Delsarte–Yudin and Cohn–Woo three-point bounds for 20 particles on the sphere S² with the Yukawa repulsion exp(−5r)/r

N = 20 classical particles lie on the unit sphere in ℝ³, and r is the chord between two. The energy E sums exp(−5r)/r over all 190 pairs, and E₀ is its minimum.

Bounds are rounded outwards (lower ones down, upper ones up). The percentages that pairs and triples leave or close come from the printed bounds.

Write exp(−5r)/r as f(t), with t = x·y = 1 − r²/2. The zonal polynomials of S² are P₁ = t, P₂ = (3t² − 1)/2, P₃ = (5t³ − 3t)/2, P₄ = (35t⁴ − 30t² + 3)/8, P₅ = (63t⁵ − 70t³ + 15t)/8, P₆ = (231t⁶ − 315t⁴ + 105t² − 5)/16, P₇ = (429t⁷ − 693t⁵ + 315t³ − 35t)/16, … By the addition theorem, each structure factor S_k = 1 + (1/10) Σ_pairs P_k(t) is a sum of squares. For h = Σ c_k P_k,
E = 200 c₀ − 10 h(1) + Σ_pairs (f − h) + 10 Σ_(k≥1) c_k S_k,
so E₀ ≥ 200 c₀ − 10 h(1) if h ≤ f and c₁, c₂, … ≥ 0.

Where should h touch f? The uniform moments are ⟨t^j⟩ = 0, 1/3, 0, 1/5, 0, 1/7, 0, … If S₁ to S_m vanished, a particle's 19 partners would have Σ t^j = 20⟨t^j⟩ − 1 = −1, 17/3, −1, 3, −1, 13/7, −1, … up to j = m. Rule m, the Gauss or Radau quadrature for these sums, puts w partners at each root t of a polynomial. As f's derivatives are nonnegative, its Hermite interpolant there is an h ≤ f. Each has c_k ≥ 0, and proves E₀ ≥ 10 Σ w f. The last column is the rule's own 1 + Σ w P_(m+1)(t), which no real configuration can make negative. All entries are calculated from the unrounded t and w.
m | polynomial | t (w) | f(t) | lower bound | S_(m+1)
1 | 19t + 1 | −1/19 (19) | 0.0004871 | 0.09 | −8.4
2 | (t + 1)(27t − 7) | −1 (4.71), 7/27 (14.29) | 2.270×10⁻⁵, 0.001869 | 0.268 | −8.6
3 | 24t² + 3t − 7 | −0.606 (9.33), 0.481 (9.67) | 7.156×10⁻⁵, 0.006025 | 0.589 | −5.3
4 | (t + 1)(35t² − 8t − 7) | −1 (2.04), −0.347 (9.46), 0.576 (7.5) | 2.270×10⁻⁵, 0.0001660, 0.01086 | 0.831 | −4.8
5 | 55t³ + 15t² − 27t − 3 | −0.801 (4.92), −0.107 (8.09), 0.635 (5.99) | 3.989×10⁻⁵, 0.0003944, 0.01636 | 1.0143 | −2.4
6 | (t + 1)(7t³ − 3t) | −1 (1), −0.655 (5.44), 0 (7.11), 0.655 (5.44) | 2.270×10⁻⁵, 6.164×10⁻⁵, 0.0006006, 0.01887 | 1.0734 | 0
The rule for m = 7 is the same. Rule 6 has S₈ = 7.3, S₉ = 0, S₁₀ = −0.81, S₁₁ = 0, S₁₂ = 1.1. Imposing S_k ≥ 0 up to k = 22 gives 1.0786.

For an explicit h of degree 6, round the nodes to −1, −0.65, −0.65, 0, 0, 0.65, 0.65 (doubled where h is tangent). Calculated unrounded and shown to 6 decimals, f's divided differences are
order 0: 0.000023, 0.000063, 0.000063, 0.000601, 0.000601, 0.018225, 0.018225
order 1: 0.000114, 0.000191, 0.000828, 0.002424, 0.027114, 0.134951
order 2: 0.000221, 0.00098, 0.002455, 0.037986, 0.165902
order 3: 0.000759, 0.00227, 0.027331, 0.196794
order 4: 0.001511, 0.019278, 0.130356
order 5: 0.010768, 0.085444
order 6: 0.045259
h = 0.000023 + 0.000114(t + 1) + 0.000221(t + 1)(t + 0.65) + 0.000759(t + 1)(t + 0.65)² + 0.001511(t + 1)(t + 0.65)²t + 0.010768(t + 1)(t + 0.65)²t² + 0.045259(t + 1)(t + 0.65)²t²(t − 0.65)
= 0.000601 + 0.002424t − 0.003311t² − 0.008769t³ + 0.036573t⁴ + 0.085444t⁵ + 0.045259t⁶
= 0.013277 + 0.033781 P₁ + 0.040244 P₂ + 0.034468 P₃ + 0.022466 P₄ + 0.01085 P₅ + 0.003135 P₆.
Here f − h = (t + 1)(t + 0.65)²t²(t − 0.65)² f⁽⁷⁾(ξ)/5040 ≥ 0, h(1) = 0.158221 and E₀ ≥ 1.073.

Could real particles follow rule 6? Call its shells A, B, C, D. The polynomials ℓ_a = Σ ℓ_ak P_k that are 1 on shell a and 0 on the others are −0.3 P₁ − 0.7 P₃, 0.3889 − 0.1846 P₁ + 0.7778 P₂ + 1.3513 P₃, 0.2222 − 0.4 P₁ − 1.5556 P₂ − 0.9333 P₃, 0.3889 + 0.8846 P₁ + 0.7778 P₂ + 0.282 P₃. Sums of their products would be uniform averages, so a pair in shell c, at t, would carry 20 Σ ℓ_ak ℓ_bk P_k(t)/n_k − ℓ_a(1)δ_bc − ℓ_b(1)δ_ac triangles with the other sides a and b, where n_k = 1, 3, 5, 7 counts harmonics. The table uses the unrounded t and ℓ, and takes each triangle on one of its sides.
ab on c | Gram determinant | count
AA on A | −4 | 0
AB on A | −2.738 | 0
AC on A | −1 | 0
AD on A | −0.119 | 0
BB on A | −1.714 | 0
BC on A | −0.429 | 0
BD on A | 0 | 5.444
CC on A | 0 | 7.111
CD on A | −0.429 | 0
DD on A | −1.714 | 0
BB on B | −0.847 | 0.019
BC on B | 0.143 | 2.37
BD on B | 0.275 | 2.055
CC on B | 0.571 | 2.37
CD on B | 0.143 | 2.37
DD on B | −0.847 | 0.019
CC on C | 1 | 1.481
CD on C | 0.571 | 1.815
DD on C | 0.143 | 1.815
DD on D | 0.275 | 2.055
The count is positive, although a negative determinant forbids the triangle, for BB on B and DD on B.

For three distinct particles x, y, z let u = x·y, v = x·z, p = y·z − uv and q = (1 − u²)(1 − v²). The zonal polynomials of the azimuths about x become Q₀ = 1, Q₁ = p, Q₂ = 2p² − q, Q₃ = 4p³ − 3pq, Q₄ = 8p⁴ − 8p²q + q², Q₅ = 16p⁵ − 20p³q + 5pq², … Averaged over triples, M_k[i, j] = 18⟨u^i v^j Q_k⟩ + ⟨u^(i+j) (1 − u²)^k⟩ is positive semidefinite, by the same addition theorem, and the Gram determinant requires q ≥ p². A semidefinite program adds this up to total degree D, and interval arithmetic verifies its bound.
D | moments | nearest shells t (w) with w > 0.06, uncertified | lower bound | seconds
12 | 101 | …, −1 (0.7), −0.67 (5.2), −0.12 (2.8), 0.06 (4.6), 0.66 (5.4) | no gain | 2.7
14 | 146 | …, −0.24 (1.1), −0.02 (4.8), 0.16 (1.6), 0.54 (0.1), 0.66 (5.2) | 1.0858 | 3.8
16 | 203 | …, −0.12 (3.2), 0.09 (3.9), 0.43 (0.3), 0.66 (4.3), 0.69 (0.9) | 1.0954 | 10

The best of 1000 numerical descents has, numerically, the point group D3h, 4 kinds of site (6 + 6 + 6 + 2) and the Delaunay coordinations 5 (×12), 6 (×8), with t from −1 to 0.684. Its verified energy gives 1.0954 ≤ E₀ ≤ 1.1134. Pairs alone leave 3.1% of the upper bound. Triples close 0% of that at D = 12, 20.7% at D = 14 and 48.3% at D = 16, leaving 1.6%.

At D = 16 the gain over pairs (uncertified) falls to 93% without M₀, 48% without M₁, 64% without M₂, 58% without M₃, 62% without M₄ and 57% without M₅. It stays above 95% without q ≥ p². These tests don't cover the other constraints. S₁ to S₁₀ are 0.00042, 0.0010, 0.00033, 0.0011, 0.00062, 0.079, 0.69, 5.4, 0.69, 0.16 in the relaxed optimum and 0, 5.8×10⁻⁵, 0.0045, 0.011, 0.00023, 0.20, 0.67, 5.2, 0.61, 0.16 in the trial. On the trial, the certificate's slack comes from penalized triangles (67%), M₁ (6%) and smaller terms (27%). No pair's slack can exceed the gap, so interval bounds on it show that a ground state has every r ≥ 0.47.